The mixture A₃B₂ in a three-dimensional trap, with Gaussian forces

Three bosons A of mass 6 and two bosons B of mass 1 move in ℝ³, each with p²/2m + ½mx² (ħ = ω = 1). A pair at distance r has V = 0 for AA, V = exp(−r²/4) for AB and V = −2 exp(−r²/4) for BB. E is the ground-state energy.

Bounds, including those on the pairs' levels, are rounded outwards (lower ones down, upper ones up); a tiny safety margin can shift even round values. The gap and percentages come from the printed numbers.

The total mass is 18 + 2 = 20. Post's identity makes H − 3/2 a sum of pair terms ½wp² + ½kr² + V, with k = mm′/20 and w = (m + m′)²/(20mm′). Bazley's projection certifies their levels.
pair | number | k | w | √(wk) | first order | level ≥
AA | 3 | 9/5 | 1/5 | 0.6000 | 0.9000 + 0 | 0.8999
AB | 6 | 3/10 | 49/120 | 0.3500 | 0.5250 + 0.6812 | 1.1402
BB | 1 | 1/20 | 1/5 | 0.1000 | 0.1500 − 1.0887 | −1.3580
So E ≥ 1.5 + 3 × 0.8999 + 6 × 1.1402 − 1.3580 = 9.6829.

The internal kinetic energy of A₃ and B₂ can be reshared, since any normalized mix of pᵢ − P/N, pⱼ − P′/N′ and two species' relative momentum is conjugate to r, with P and P′ their total momenta. A share s from N bosons of total mass M gives like pairs w = 4s/M, and n unlike pairs √w = Σ√(s(N − 1)²/Mn) + √((M + M′)²/20MM′n). A gives 0.968 (was 9/10) to AA and 0.032 (was 1/10) to AB; B gives 0.242 (was 9/10) to AB and 0.758 (was 1/10) to BB (0.28 s to optimize).
pair | w, rounded down | √(wk) | first order | level ≥
AA | 0.968 × 2/9 ≥ 0.21511 | 0.62225 | 0.9334 + 0 | 0.9333
AB | [√(0.032 × 1/27) + √(0.242 × 1/12) + √(5/54)]² ≥ 0.23109 | 0.2633 | 0.3950 + 0.7426 | 1.0650
BB | 0.758 × 2 ≥ 1.5160 | 0.2753 | 0.4130 − 0.5459 | −0.4578
Now E ≥ 1.5 + 3 × 0.9333 + 6 × 1.0650 − 0.4578 = 10.2321.

From above take exp(−½Σar²), with a = 1.8 for AA, 0.16 for AB and 0.29 for BB. A pair has ⟨r²⟩ = (3/2)R and ⟨exp(−r²/4)⟩ = (1 + R/4)^(−3/2), where R is its resistance in a network of conductances a. Modes within A have stiffness 3 × 1.8 + 2 × 0.16 = 5.72 and within B have stiffness 3 × 0.16 + 2 × 0.29 = 1.06. Energies are rounded up.
pair | R | (3/4)a(1/m + 1/m′) | (3/4)kR | ⟨V⟩ | all such pairs
AA | 2/5.72 ≈ 0.34965 | 0.45000 | 0.47203 | 0 | 2.76609
AB | (2/3)/5.72 + (1/2)/1.06 + 1/0.9600 ≈ 1.629915 | 0.14000 | 0.36674 | 0.59888 | 6.63372
BB | 2/1.06 ≈ 1.8868 | 0.43500 | 0.07076 | −1.12021 | −0.61445
With the centre of mass, E ≤ 10.2854.

So 10.2321 ≤ E ≤ 10.2854. The gap 0.0533 is 1.1% of the trial state's Σ|⟨V⟩| = 4.71, and resharing closed 91% of Post's. Gaussians of the unrounded widths overshoot the reshared levels by totals of 0.0004 for AA, 0.0417 for AB and 0.0110 for BB, leaving 0.0002 for the trial state's extra kinetic energy and rounding. Repulsion wins, as E is above the free 7.5.

Changing only AB gives:
V for AB | A's share to AB | Post | reshared | upper
−exp(−r²/4) | 0.19 | 1.650 | 1.869 | 1.877
0.5 exp(−r²/4) | 0.06 | 7.946 | 8.371 | 8.386
2 exp(−r²/4) | 0.025 | 12.326 | 12.949 | 13.461